Two-electron density-matrix bounds for HNCN with C–N1 at 2.5 Å, (7e, 7o)

The model geometry is planar Cs, with these bond lengths in Å: C–N1 1.27; C–N2 1.19; N1–H 1.00. Angles: N1–C–N2 180°, H–N1–C 117°. From there C–N1 is set to 2.5 Å, the pieces moving rigidly. H is the Coulomb Hamiltonian of 7 electrons in the 7 natural orbitals of a ²A″ CASSCF/cc-pVDZ solution, with 7 inner orbitals (7 a′) kept full. This finite model is defined by its integrals in double precision, and its lower bounds say nothing about the continuum.

Orbitals (Cs labels; main atomic weights):
1 (a′): in-plane π(C–N2); N2 2p 53%, C 2p 47%
2 (a″): π(C–N2); N2 2p 53%, C 2p 47%
3 (a′): σ(C–N1); N1 2p 46%, C 2p 27%
4 (a″): N1 2pπ
5 (a′): σ*(C–N1); N1 2p 53%, C 2s 22%
6 (a″): π*(C–N2); C 2p 53%, N2 2p 47%
7 (a′): in-plane π*(C–N2); C 2p 53%, N2 2p 47%

The determinant Φ with occupations |2221000⟩ and unpaired spins up lies at −147.0382 hartree. E is H's lowest doublet eigenvalue, in millihartree (mEh) from there, and −E will be called the correlation energy. How closely does each positivity condition bound E, and what does it forbid?

Energy bounds are rounded outwards (lower ones down, upper ones up). The gaps and percentages that follow come from the printed numbers, and are rounded down where marked ≥.

⟨H⟩ is linear in the one- and two-electron density matrices (the moments), so its minimum under conditions that every state obeys is a lower bound, here certified in interval arithmetic. The minimizing moments are called the optimum. With annihilators a, occupations n = a†a and their total N, ⟨B†B⟩ ≥ 0 for any linear combination B of monomials aa (D), a†a† (Q) or a†a (G). For aaa (T1) or a†aa (T2), the three-electron terms cancel in ⟨B†B + BB†⟩ ≥ 0. With S_z = S = 1/2, the sum rules are ⟨X(N↑ − 4)⟩ = ⟨X(N↓ − 3)⟩ = ⟨XS₊⟩ = 0 for X = 1 or a†a. They fix 6 ↑↑, 12 ↑↓ and 3 ↓↓ electron pairs, and 3, 12 and 6 hole pairs. The 903 distinct moments fill blocks of these sizes.
operators | A′ | A″
D, Q, ΔS_z = 0 | 25 | 24
D, Q, ΔS_z = ±1 | 9 | 12
G, ΔS_z = 0 | 50 | 48
G, ΔS_z = ±1 | 25 | 24
T1, ΔS_z = ±1/2 | 72 | 75
T1, ΔS_z = ±3/2 | 16 | 19
T2, ΔS_z = ±1/2 | 244 | 246
T2, ΔS_z = ±3/2 | 72 | 75

H couples Φ by V = 209 mEh to a function with occupations |2201200⟩ that lies Δ = 273 above it, so those two alone reach about Δ/2 − √(V² + Δ²/4) = −113. Full CI (392 ²A″ functions) gives a state Ψ with the leading weights |2221000⟩ 0.616, |2201200⟩ 0.185, |2211100⟩ 0.101, |1121011⟩ 0.017, |0221002⟩ 0.014, |2021020⟩ 0.014 and occupations 1.912, 1.912, 1.464, 1.000, 0.536, 0.088, 0.088. Ψ proves E ≤ −222.213 and is numerically exact, so a lower bound's gap to that is its own slack. Among cheaper upper bounds, CISD (85 functions) gives −189, CISDT (233 functions) gives −197 and CISDTQ (353 functions) gives −220.64, with excitations counted by orbital occupations.

In the ladder, Pauli caps each spin orbital at one electron. An eigenvalue is the least value of a condition's mean square over B with coefficients of norm 1, and the last column has those below −10⁻⁵ of the next two conditions, at each optimum.
conditions | E ≥ | gap | gap over −E | seconds | eigenvalues
D | −2769 | 2546.787 | 1146% | 0.3 | Q −2.5, G −8.9
D+Pauli | −2743 | 2520.787 | 1134% | 0.3 | Q −1.0, G −4.5
DQ | −1145 | 922.787 | 415% | 0.3 | G −1.6, T1 −0.50
DG | −250.5 | 28.287 | 13% | 0.4 | Q −0.11, T1 −0.11
DQG | −239.51 | 17.297 | 7.8% | 0.5 | T1 −0.027, T2 −0.044
DQG+T1 | −227.24 | 5.027 | 2.3% | 0.9 | T2 −0.0055
DQG+T2 | −223.703 | 1.490 | 0.67% | 5.8 | T1 −0.00011
DQG+T1+T2 | −223.692 | 1.479 | 0.67% | 6.4 | –

D alone lets orbital 2 [π(C–N2)] hold 3.09 electrons, and Pauli closes 1.0% of the D gap.

The D+Pauli optimum violates Q, for example on orbitals 2 [π(C–N2)] and 4 [N1 2pπ]. For B = a†₂↑a†₄↑, B†B = (1−n₂↑)(1−n₄↑) = 1 − n₂↑ − n₄↑ + n₂↑n₄↑ has the mean 0.003 in Ψ, but −0.841 in that optimum. In all, Q closes 63% of the D+Pauli gap. Imposing this inequality alone gains next to nothing. All of Q on these 2 orbitals gives E ≥ −2472, or 17% of the gain from Q.

The DQ optimum violates G, for example on orbitals 1 [in-plane π(C–N2)], 4 [N1 2pπ] and 7 [in-plane π*(C–N2)]. Take B₁ = a†₇↑a₄↓ and B₂ = a†₁↑a₄↓.
rounded mean of | Ψ | DQ
B₁†B₁ = n₄↓(1−n₇↑) = n₄↓ − n₄↓n₇↑ | 0.071 | −0.079
B₂†B₂ = (1−n₁↑)n₄↓ = n₄↓ − n₁↑n₄↓ | 0.003 | −0.093
B₁†B₂ = −n₄↓a†₁↑a₇↑ | −0.005 | −0.517
The last column's −0.093 for B₂ is already impossible, and the cross term makes it worse. For B = B₁ + B₂, ⟨B†B⟩ = −0.079 − 0.093 − 2×0.517 = −1.206, against 0.064 in Ψ. In all, G closes 98% of the DQ gap. Imposing this 2×2 block alone gains next to nothing. All of G on these 3 orbitals gives E ≥ −1137, or 0.9% of the gain from G.

The DG optimum violates Q, for example on orbitals 1 [in-plane π(C–N2)] and 2 [π(C–N2)]. Take B₁ = a†₂↑a†₂↓ and B₂ = a†₁↑a†₁↓.
rounded mean of | Ψ | DG
B₁†B₁ = (1−n₂↑)(1−n₂↓) = 1 − n₂↑ − n₂↓ + n₂↑n₂↓ | 0.025 | −0.012
B₂†B₂ = (1−n₁↑)(1−n₁↓) = 1 − n₁↑ − n₁↓ + n₁↑n₁↓ | 0.025 | −0.012
B₁†B₂ = a₂↓a₂↑a†₁↑a†₁↓ = a†₁↑a†₁↓a₂↓a₂↑ | 0.006 | −0.057
The last column's −0.012 for B₁ is already impossible, and the cross term makes it worse. For B = B₁ + B₂, ⟨B†B⟩ = −0.012 − 0.012 − 2×0.057 = −0.138, against 0.062 in Ψ. In all, Q closes 39% of the DG gap. Imposing this 2×2 block alone gives E ≥ −248.7, or 16% of the gain from Q. All of Q on these 2 orbitals gives E ≥ −248.7, or 16% of that gain.

The DQG optimum violates T1, for example on orbitals 2 [π(C–N2)], 3 [σ(C–N1)], 5 [σ*(C–N1)] and 6 [π*(C–N2)]. Take B₁ = a₆↓a₆↑a₅↑ and B₂ = a₆↑a₃↓a₂↑ (braces are anticommutators).
rounded mean of | Ψ | DQG
{B₁†, B₁} = n₅↑n₆↑n₆↓ + (1−n₅↑)(1−n₆↑)(1−n₆↓) = 1 − n₅↑ − n₆↑ − n₆↓ + n₅↑n₆↑ + n₅↑n₆↓ + n₆↑n₆↓ | 0.661 | 0.658
{B₂†, B₂} = n₂↑n₃↓n₆↑ + (1−n₂↑)(1−n₃↓)(1−n₆↑) | 0.010 | −0.004
{B₁†, B₂} = −[n₆↑ + (1−n₆↑)]a†₅↑a†₆↓a₃↓a₂↑ = −a†₅↑a†₆↓a₃↓a₂↑ | 0.066 | 0.086
The last column's −0.004 for B₂ is already impossible, and the cross term makes it worse. For B = B₁ − 5B₂, ⟨B†B + BB†⟩ = 0.658 − 25×0.004 − 10×0.086 = −0.302, against 0.251 in Ψ. In all, T1 closes 71% of the DQG gap. Imposing this 2×2 block alone gives E ≥ −239.38, or 1.1% of the gain from T1. All of T1 on these 4 orbitals gives E ≥ −235.61, or 32% of that gain.

The DQG optimum violates T2, for example on orbitals 1 [in-plane π(C–N2)], 3 [σ(C–N1)], 5 [σ*(C–N1)] and 7 [in-plane π*(C–N2)]. Take B₁ = a†₃↑a₁↓a₁↑ and B₂ = a†₅↓a₇↓a₁↓.
rounded mean of | Ψ | DQG
{B₁†, B₁} = n₁↑n₁↓(1−n₃↑) + (1−n₁↑)(1−n₁↓)n₃↑ = n₃↑ + n₁↑n₁↓ − n₁↑n₃↑ − n₁↓n₃↑ | 0.230 | 0.207
{B₂†, B₂} = n₁↓(1−n₅↓)n₇↓ + (1−n₁↓)n₅↓(1−n₇↓) | 0.010 | 0.004
{B₁†, B₂} = −[n₁↓ + (1−n₁↓)]a†₁↑a†₅↓a₇↓a₃↑ = −a†₁↑a†₅↓a₇↓a₃↑ | 0.041 | 0.056
In the last column the cross term's size exceeds the Cauchy–Schwarz limit √(0.207×0.004) = 0.029. For B = B₁ − 3B₂, ⟨B†B + BB†⟩ = 0.207 + 9×0.004 − 6×0.056 = −0.093, against 0.074 in Ψ. In all, T2 closes 91% of the DQG gap. Imposing this 2×2 block alone gives E ≥ −239.48, or 0.2% of the gain from T2. All of T2 on these 4 orbitals gives E ≥ −236.44, or 19% of that gain.

The DQG+T1 optimum violates T2, for example on orbitals 1 [in-plane π(C–N2)], 2 [π(C–N2)], 3 [σ(C–N1)], 5 [σ*(C–N1)], 6 [π*(C–N2)] and 7 [in-plane π*(C–N2)]. Take B₁ = a†₅↓a₇↑a₃↑, B₂ = a†₆↓a₆↑a₁↑, B₃ = a†₂↓a₂↑a₁↑ and B₄ = a†₇↓a₇↑a₁↑, with {B₁†, B₂} = {B₁†, B₃} = 0.
rounded mean of | Ψ | DQG+T1
{B₁†, B₁} = n₃↑(1−n₅↓)n₇↑ + (1−n₃↑)n₅↓(1−n₇↑) = n₅↓ − n₃↑n₅↓ + n₃↑n₇↑ − n₅↓n₇↑ | 0.22296 | 0.23058
{B₂†, B₂} = n₁↑n₆↑(1−n₆↓) + (1−n₁↑)(1−n₆↑)n₆↓ | 0.02197 | 0.02753
{B₃†, B₃} = n₁↑n₂↑(1−n₂↓) + (1−n₁↑)(1−n₂↑)n₂↓ | 0.01163 | 0.01221
{B₄†, B₄} = n₁↑n₇↑(1−n₇↓) + (1−n₁↑)(1−n₇↑)n₇↓ | 0.01159 | 0.01193
{B₁†, B₄} = −[n₇↑ + (1−n₇↑)]a†₃↑a†₇↓a₅↓a₁↑ = −a†₃↑a†₇↓a₅↓a₁↑ | 0.04103 | 0.04407
{B₂†, B₃} = [n₁↑ + (1−n₁↑)]a†₂↓a†₆↑a₆↓a₂↑ = a†₂↓a†₆↑a₆↓a₂↑ | −0.00755 | −0.00880
{B₂†, B₄} = [n₁↑ + (1−n₁↑)]a†₆↑a†₇↓a₇↑a₆↓ = a†₆↑a†₇↓a₇↑a₆↓ | −0.00666 | −0.00948
{B₃†, B₄} = [n₁↑ + (1−n₁↑)]a†₂↑a†₇↓a₇↑a₂↓ = a†₂↑a†₇↓a₇↑a₂↓ | 0.00394 | 0.00563
For B = 2B₁ − 3B₂ + 3B₃ − 10B₄, the last column gives ⟨B†B + BB†⟩ = 4×0.23058 + 9×0.02753 + 9×0.01221 + 100×0.01193 − 40×0.04407 + 18×0.00880 − 60×0.00948 − 60×0.00563 = −0.03802, against 0.21194 in Ψ. In all, T2 closes 71% of the DQG+T1 gap. Imposing this 4×4 block alone gains next to nothing. All of T2 on these 6 orbitals gives E ≥ −225.77, or 41% of the gain from T2.

The optima's moments, here and above, are uncertified. In this selection, n with no arrow counts both spins, and S is an orbital's spin.
rounded mean of | Ψ | DQG+T1+T2 | DQG+T1 | DQG | DQ
n₁ | 1.912 | 1.909 | 1.901 | 1.870 | 1.342
n₂ | 1.912 | 1.909 | 1.901 | 1.869 | 1.342
n₃ | 1.464 | 1.463 | 1.470 | 1.498 | 1.024
n₄ | 1.000 | 1.000 | 1.001 | 1.003 | 1.000
n₅ | 0.536 | 0.537 | 0.536 | 0.558 | 0.977
n₆ | 0.088 | 0.091 | 0.096 | 0.101 | 0.657
n₇ | 0.088 | 0.091 | 0.096 | 0.101 | 0.658
a†₅↑a†₅↓a₃↓a₃↑ | −0.365 | −0.364 | −0.361 | −0.350 | −0.087
a†₇↑a†₇↓a₁↓a₁↑ | −0.148 | −0.150 | −0.155 | −0.165 | −0.157
a†₆↑a†₆↓a₂↓a₂↑ | −0.148 | −0.149 | −0.155 | −0.165 | −0.158
S₃·S₄ | −0.050 | −0.049 | −0.049 | −0.043 | −0.079
S₄·S₅ | −0.050 | −0.049 | −0.049 | −0.051 | −0.073

So −223.692 ≤ E ≤ −222.213. CISD provably holds at least 189/239.51 ≥ 78.9% of the correlation energy by DQG, and 189/223.692 ≥ 84.4% by DQG+T1+T2.